Squares of differential operators for a quartic dispersion

(a) On the line, with p = −i d/dx, let H = p⁴ + 3px²p + (1/2)p² + 2x⁴. Enclose E₀, the infimum of ⟨H⟩.
(b) As in (a), with H = p⁴ + 3px²p + p² + 2x⁴.
(c) As in (a), with H = p⁴ + 3px²p + 6p² + 2x⁴.

Bounds are rounded outwards (lower ones down, upper ones up). Gaps and percentages come from the rounded numbers as printed.

(a) H is real, so take ψ real. Products are reduced by parts: ∫fψψ′ = −½∫f′ψ², ∫fψ′ψ″ = −½∫f′ψ′² and ∫fψψ″ = ∫(½f″ψ² − fψ′²).

The squares
  ‖ψ″ − (7/5)x²ψ + (6/5)ψ‖² = ⟨p⁴ + (14/5)px²p − (12/5)p² + (49/25)x⁴ − (84/25)x² − 34/25⟩
  (1/25)‖x²ψ − (1/2)ψ‖² = ⟨(1/25)x⁴ − (1/25)x² + 1/100⟩
  (1/5)‖xψ′‖² = ⟨(1/5)px²p⟩
  (29/10)‖ψ′ + (31/29)xψ‖² = ⟨(29/10)p² + (961/290)x² − 31/10⟩
  (5/58)‖xψ‖² = ⟨(5/58)x²⟩
add up to ⟨H − 89/20⟩, so E₀ ≥ 89/20 = 4.45.

Mixing xψ′ into the squares does better:
  ‖ψ″ + (4/3)x²ψ + (7/3)xψ′ + (7/6)ψ‖² = ⟨p⁴ + (25/9)px²p − (14/3)p² + (16/9)x⁴ − (56/9)x² + 47/36⟩
  (2/9)‖x²ψ + xψ′ − (1/4)ψ‖² = ⟨(2/9)px²p + (2/9)x⁴ − (7/9)x² + 5/72⟩
  (31/6)‖ψ′ + (36/31)xψ‖² = ⟨(31/6)p² + (216/31)x² − 6⟩
  (1/31)‖xψ‖² = ⟨(1/31)x²⟩
These add up to ⟨H − 37/8⟩, so E₀ ≥ 37/8 = 4.625.

The state e^(−3x²/5) has ⟨p⁴⟩ = 27/25, ⟨px²p⟩ = 3/4, ⟨p²⟩ = 3/5 and ⟨x⁴⟩ = 25/48, so E₀ ≤ 27/25 + 9/4 + 3/10 + 25/24 = 2803/600 < 4.672.

So 4.625 ≤ E₀ ≤ 4.672, a gap of 1.5% of the height above the least value of H's Weyl symbol (3.16). Numerically (uncertified) E₀ ≈ 4.6632. On the same scale the lower bounds 4.450 and 4.625 miss it by 6.7% and 1.2%, and the upper by 0.28%.

(b) The squares
  ‖ψ″ − (7/5)x²ψ + (6/5)ψ‖² = ⟨p⁴ + (14/5)px²p − (12/5)p² + (49/25)x⁴ − (84/25)x² − 34/25⟩
  (1/25)‖x²ψ − (1/2)ψ‖² = ⟨(1/25)x⁴ − (1/25)x² + 1/100⟩
  (1/5)‖xψ′‖² = ⟨(1/5)px²p⟩
  (17/5)‖ψ′ + xψ‖² = ⟨(17/5)p² + (17/5)x² − 17/5⟩
add up to ⟨H − 19/4⟩, so E₀ ≥ 19/4 = 4.75.

Mixing xψ′ into the squares does better:
  ‖ψ″ + (11/8)x²ψ + (19/8)xψ′ + (19/16)ψ‖² = ⟨p⁴ + (185/64)px²p − (19/4)p² + (121/64)x⁴ − (209/32)x² + 343/256⟩
  (7/64)‖x²ψ + xψ′ − (9/14)ψ‖² = ⟨(7/64)px²p + (7/64)x⁴ − (15/32)x² + 207/1792⟩
  (23/4)‖ψ′ + (101/92)xψ‖² = ⟨(23/4)p² + (10201/1472)x² − 101/16⟩
  (103/1472)‖xψ‖² = ⟨(103/1472)x²⟩
These add up to ⟨H − 34/7⟩, so E₀ ≥ 34/7 > 4.857.

The state e^(−3x²/5) has ⟨p⁴⟩ = 27/25, ⟨px²p⟩ = 3/4, ⟨p²⟩ = 3/5 and ⟨x⁴⟩ = 25/48, so E₀ ≤ 27/25 + 9/4 + 3/5 + 25/24 = 2983/600 < 4.972.

So 4.857 ≤ E₀ ≤ 4.972, a gap of 3.3% of the height above the least value of H's Weyl symbol (3.45). Numerically (uncertified) E₀ ≈ 4.9462. On the same scale the lower bounds 4.750 and 4.857 miss it by 5.7% and 2.6%, and the upper by 0.75%.

(c) The squares
  ‖ψ″ − (7/5)x²ψ + (7/5)ψ‖² = ⟨p⁴ + (14/5)px²p − (14/5)p² + (49/25)x⁴ − (98/25)x² − 21/25⟩
  (1/25)‖x²ψ − ψ‖² = ⟨(1/25)x⁴ − (2/25)x² + 1/25⟩
  (1/5)‖xψ′‖² = ⟨(1/5)px²p⟩
  (44/5)‖ψ′ + (29/44)xψ‖² = ⟨(44/5)p² + (841/220)x² − 29/5⟩
  (39/220)‖xψ‖² = ⟨(39/220)x²⟩
add up to ⟨H − 33/5⟩, so E₀ ≥ 33/5 = 6.6.

Mixing xψ′ into the squares does better:
  ‖ψ″ + (4/3)x²ψ + (7/3)xψ′ + ψ‖² = ⟨p⁴ + (25/9)px²p − (13/3)p² + (16/9)x⁴ − (20/3)x² + 4/3⟩
  (2/9)‖x²ψ + xψ′‖² = ⟨(2/9)px²p + (2/9)x⁴ − (2/3)x²⟩
  (31/3)‖ψ′ + (26/31)xψ‖² = ⟨(31/3)p² + (676/93)x² − 26/3⟩
  (2/31)‖xψ‖² = ⟨(2/31)x²⟩
These add up to ⟨H − 22/3⟩, so E₀ ≥ 22/3 > 7.333.

The state e^(−5x²/12) has ⟨p⁴⟩ = 25/48, ⟨px²p⟩ = 3/4, ⟨p²⟩ = 5/12 and ⟨x⁴⟩ = 27/25, so E₀ ≤ 25/48 + 9/4 + 5/2 + 54/25 = 8917/1200 < 7.431.

So 7.333 ≤ E₀ ≤ 7.431, a gap of 1.7% of the height above the least value of H's Weyl symbol (5.91). Numerically (uncertified) E₀ ≈ 7.4064. On the same scale the lower bounds 6.600 and 7.333 miss it by 14% and 1.2%, and the upper by 0.42%.